The anatomy of a DQG certificate for CP at 2.3 Å, (7e, 7o)

The bond is stretched from 1.56 to 2.3 Å. H is the Coulomb Hamiltonian of 7 electrons in the 7 natural orbitals of a ²B₁ CASSCF/cc-pVDZ solution, with 7 inner orbitals (5 a₁, 1 b₁, 1 b₂) kept full. This finite model is defined by its integrals in double precision, and its lower bounds say nothing about the continuum.

Orbitals (C2v labels; main atomic weights):
1 (a₁): C 2sσ
2 (a₁): σ; C 2p 52%, P 3p 44%
3 (b₂): π; P 3p 56%, C 2p 44%
4 (b₁): P 3pπ
5 (b₂): π*; C 2p 56%, P 3p 44%
6 (a₁): σ*; C 2p 46%, P 3p 46%
7 (b₁): C 2pπ

The determinant Φ with occupations |2221000⟩ and unpaired spins up lies at −378.2929 hartree. E is H's lowest doublet eigenvalue, in millihartree (mEh) from there, and −E will be called the correlation energy. Which spin and symmetry blocks of the D, Q and G conditions carry the lower bound, and which squares hold its slack?

Energy bounds are rounded outwards (lower ones down, upper ones up). The gaps and percentages that follow come from the printed numbers, except the channels' shares in Φ and Ψ, which are rounded to add up to 100%.

⟨H⟩ is linear in the one- and two-electron density matrices (the moments), so its minimum under conditions that every state obeys is a lower bound, here certified in interval arithmetic. The minimizing moments are called the optimum. With annihilators a, occupations n = a†a and their total N, ⟨B†B⟩ ≥ 0 for any linear combination B of monomials aa (D), a†a† (Q) or a†a (G). For aaa (T1) or a†aa (T2), the three-electron terms cancel in ⟨B†B + BB†⟩ ≥ 0. T2′ is ⟨B†B + CC†⟩ ≥ 0, where C is of type a†aa and B adds single annihilators to it. The moments are averaged over the doublet (Φ's and Ψ's below, too), and obey the sum rules ⟨S²⟩ = 3/4 and ⟨X(N − 7)⟩ = 0 for X = 1 or a†a. So the 7 electrons form 15/2 singlet and 27/2 triplet pairs, as do the 7 holes. The singlet operators are P(p,q) = (a_p↑a_q↓ + a_q↑a_p↓)/√2, P(p,p) = a_p↑a_p↓ and C(p,q) = (a†_p↑a_q↑ + a†_p↓a_q↓)/√2, and the triplets are represented by R(p,q) = a_p↑a_q↑ and M(p,q) = a†_p↑a_q↓. Each condition thus splits into a singlet and a triplet channel, which are matrices with a row for each operator.

Full CI (196 ²B₁ functions) gives a state Ψ with the leading weights |2221000⟩ 0.702, |2201200⟩ 0.111, |2211100⟩ 0.056, |2111110⟩ 0.029, |2021020⟩ 0.020, |2210101⟩ 0.011 and occupations 1.950, 1.864, 1.627, 0.977, 0.376, 0.131, 0.076. Another doublet lies only about 13 mEh higher, so an optimum may resemble a mixture of states more than Ψ. Ψ proves E ≤ −164.18 and is numerically exact, so a lower bound's gap to that is its own slack. DQG gives E ≥ −206.5 in 0.2 s, a gap of 42.32 mEh, or 26% of the correlation energy.

The multipliers found write H − L = Σ w B†B, with L the bound and w ≥ 0 in mEh, up to the sum rules and the spin average. So in Φ the squares add up to −L = 206.5 mEh. These are the largest, with the leading terms of each normalized B (all such details are uncertified).
block | terms of B that annihilate Φ | its other terms | w | ⟨B†B⟩ in Φ | product
G singlet A₁ | 0.53 C(2,6) − 0.41 C(3,5) + 0.29 C(7,7) + … | −0.34 C(4,4) − 0.29 C(5,3) + 0.24 C(1,1) + 0.20 C(6,2) − 0.14 C(7,4) + … | 878 | 0.13 | 114
Q singlet A₁ | 0.89 P†(1,1) + 0.20 P†(2,6) − 0.17 P†(3,5) + … | 0.21 P†(7,7) + 0.13 P†(5,5) + 0.10 P†(6,6) − 0.10 P†(4,7) | 411 | 0.077 | 31.6
D singlet A₁ | 0.62 P(7,7) + 0.54 P(6,6) + 0.41 P(5,5) + … | 0.20 P(1,1) + 0.17 P(3,3) + 0.15 P(2,2) − 0.08 P(1,2) | 128 | 0.099 | 12.7
D singlet A₁ | 0.68 P(7,7) − 0.60 P(5,5) + 0.22 P(3,5) + … | −0.27 P(3,3) − 0.05 P(1,2) + … | 76.5 | 0.076 | 5.81
That is 79% of the sum.

In Ψ they add up to the gap, and the bound would be exact if every B annihilated Ψ. These are the largest there.
block | terms of B that annihilate Φ | its other terms | w | ⟨B†B⟩ in Ψ | product
G singlet A₁ | 0.53 C(2,6) − 0.41 C(3,5) + 0.29 C(7,7) + … | −0.34 C(4,4) − 0.29 C(5,3) + 0.24 C(1,1) + 0.20 C(6,2) − 0.14 C(7,4) + … | 878 | 0.0056 | 4.92
Q singlet A₁ | 0.89 P†(1,1) + 0.20 P†(2,6) − 0.17 P†(3,5) + … | 0.21 P†(7,7) + 0.13 P†(5,5) + 0.10 P†(6,6) − 0.10 P†(4,7) | 411 | 0.012 | 4.93
G triplet A₁ | 0.89 M(1,1) − 0.27 M(1,2) − 0.20 M(2,6) + … | −0.02 M(7,4) + 0.02 M(5,3) − 0.02 M(6,1) + 0.01 M(6,2) | 311 | 0.0092 | 2.86
G singlet B₂ | 0.60 C(1,3) − 0.55 C(1,5) − 0.41 C(5,6) + … | −0.10 C(5,1) + 0.05 C(5,2) + 0.03 C(6,3) | 113 | 0.021 | 2.37
That is 36% of the sum.

Each channel's share of those two sums, over all its squares before rounding, and the bound without it:
channel | rows | in Φ | in Ψ | E ≥ without it | factor on the gap
D singlet | 28 | 15% | 13% | −222.1 | ×1.37
D triplet | 21 | < 1% | 6% | −207.9 | ×1.03
Q singlet | 28 | 17% | 19% | −231.7 | ×1.60
Q triplet | 21 | < 1% | < 1% | −206.5 | ×1.00
G singlet | 49 | 65% | 45% | −1335 | ×27.7
G triplet | 49 | 3% | 17% | −233.0 | ×1.63

Without the G singlet, the optimum violates G, for example on orbitals 2 [σ], 3 [π], 5 [π*] and 6 [σ*]. Take B₁ = a†₅↑a₃↑, B₂ = a†₃↓a₅↓ and B₃ = a†₂↑a₆↑.
rounded mean of | Ψ | optimum
B₁†B₁ = n₃↑(1−n₅↑) = n₃↑ − n₃↑n₅↑ | 0.785 | 0.500
B₂†B₂ = (1−n₃↓)n₅↓ = n₅↓ − n₃↓n₅↓ | 0.159 | 0.346
B₃†B₃ = (1−n₂↑)n₆↑ = n₆↑ − n₂↑n₆↑ | 0.054 | 0.202
B₁†B₂ = a†₃↑a₅↑a†₃↓a₅↓ = a†₃↑a†₃↓a₅↓a₅↑ | −0.308 | −0.335
B₁†B₃ = a†₃↑a₅↑a†₂↑a₆↑ = −a†₂↑a†₃↑a₆↑a₅↑ | 0.028 | 0.261
B₂†B₃ = a†₅↓a₃↓a†₂↑a₆↑ = −a†₂↑a†₅↓a₆↑a₃↓ | −0.014 | 0.132
For B = B₁ + B₂ − B₃, the last column gives ⟨B†B⟩ = 0.500 + 0.346 + 0.202 − 2×0.335 − 2×0.261 − 2×0.132 = −0.408, against 0.354 in Ψ.

Without the G triplet, the optimum violates G, for example on orbital 1 [C 2sσ]. For B = a†₁↑a₁↓, B†B = (1−n₁↑)n₁↓ = n₁↓ − n₁↑n₁↓ has the mean 0.005 in Ψ, but −0.123 in that optimum.

Without the Q singlet, the optimum violates Q, for example on orbitals 3 [π] and 4 [P 3pπ]. Take B₁ = a†₃↑a†₃↓ and B₂ = a†₄↑a†₄↓.
rounded mean of | Ψ | optimum
B₁†B₁ = (1−n₃↑)(1−n₃↓) = 1 − n₃↑ − n₃↓ + n₃↑n₃↓ | 0.134 | 0.053
B₂†B₂ = (1−n₄↑)(1−n₄↓) = 1 − n₄↑ − n₄↓ + n₄↑n₄↓ | 0.026 | −0.002
B₁†B₂ = a₃↓a₃↑a†₄↑a†₄↓ = a†₄↑a†₄↓a₃↓a₃↑ | −0.001 | −0.148
The last column's −0.002 for B₂ is already impossible, and the cross term makes it worse. For B = B₁ + B₂, ⟨B†B⟩ = 0.053 − 0.002 − 2×0.148 = −0.245, against 0.158 in Ψ.

Without the D singlet, the optimum violates D, for example on orbitals 3 [π] and 5 [π*]. Take B₁ = a₃↓a₃↑ and B₂ = a₅↓a₅↑.
rounded mean of | Ψ | optimum
B₁†B₁ = n₃↑n₃↓ | 0.761 | 0.474
B₂†B₂ = n₅↑n₅↓ | 0.135 | 0.082
B₁†B₂ = a†₃↑a†₃↓a₅↓a₅↑ | −0.308 | −0.274
In the last column the cross term's size exceeds the Cauchy–Schwarz limit √(0.474×0.082) = 0.197. For B = B₁ + 2B₂, ⟨B†B⟩ = 0.474 + 4×0.082 − 4×0.274 = −0.294, against 0.069 in Ψ.

Without the D triplet, the optimum violates D, for example on orbitals 3 [π], 4 [P 3pπ], 5 [π*] and 7 [C 2pπ]. Take B₁ = a₅↑a₃↑ and B₂ = a₇↑a₄↑.
rounded mean of | Ψ | optimum
B₁†B₁ = n₃↑n₅↑ | 0.029 | 0.006
B₂†B₂ = n₄↑n₇↑ | 0.013 | −0.003
B₁†B₂ = a†₃↑a†₅↑a₇↑a₄↑ | −0.003 | −0.022
The last column's −0.003 for B₂ is already impossible, and the cross term makes it worse. For B = B₁ + B₂, ⟨B†B⟩ = 0.006 − 0.003 − 2×0.022 = −0.041, against 0.036 in Ψ.

Dropping a single symmetry block of G gives these lower bounds, and factors on the gap.
symmetry | rows | singlet | triplet
A₁ | 17 | −1315 (×27.2) | −232.3 (×1.61)
A₂ | 8 | −208.8 (×1.05) | −206.5 (×1.00)
B₁ | 12 | −213.3 (×1.16) | −206.5 (×1.00)
B₂ | 12 | −212.9 (×1.15) | −206.5 (×1.00)

Adding three-index channels to DQG, one at a time:
added | rows | E ≥ | gap closed | seconds
T1 doublet | 112 | −188.8 | 42% | 0.3
T1 quartet | 35 | −202.4 | 9.7% | 0.2
T2′ doublet | 350 | −170.36 | 85% | 1.0
T2′ quartet | 147 | −192.5 | 33% | 0.3
all four | 644 | −169.38 | 88% | 1.4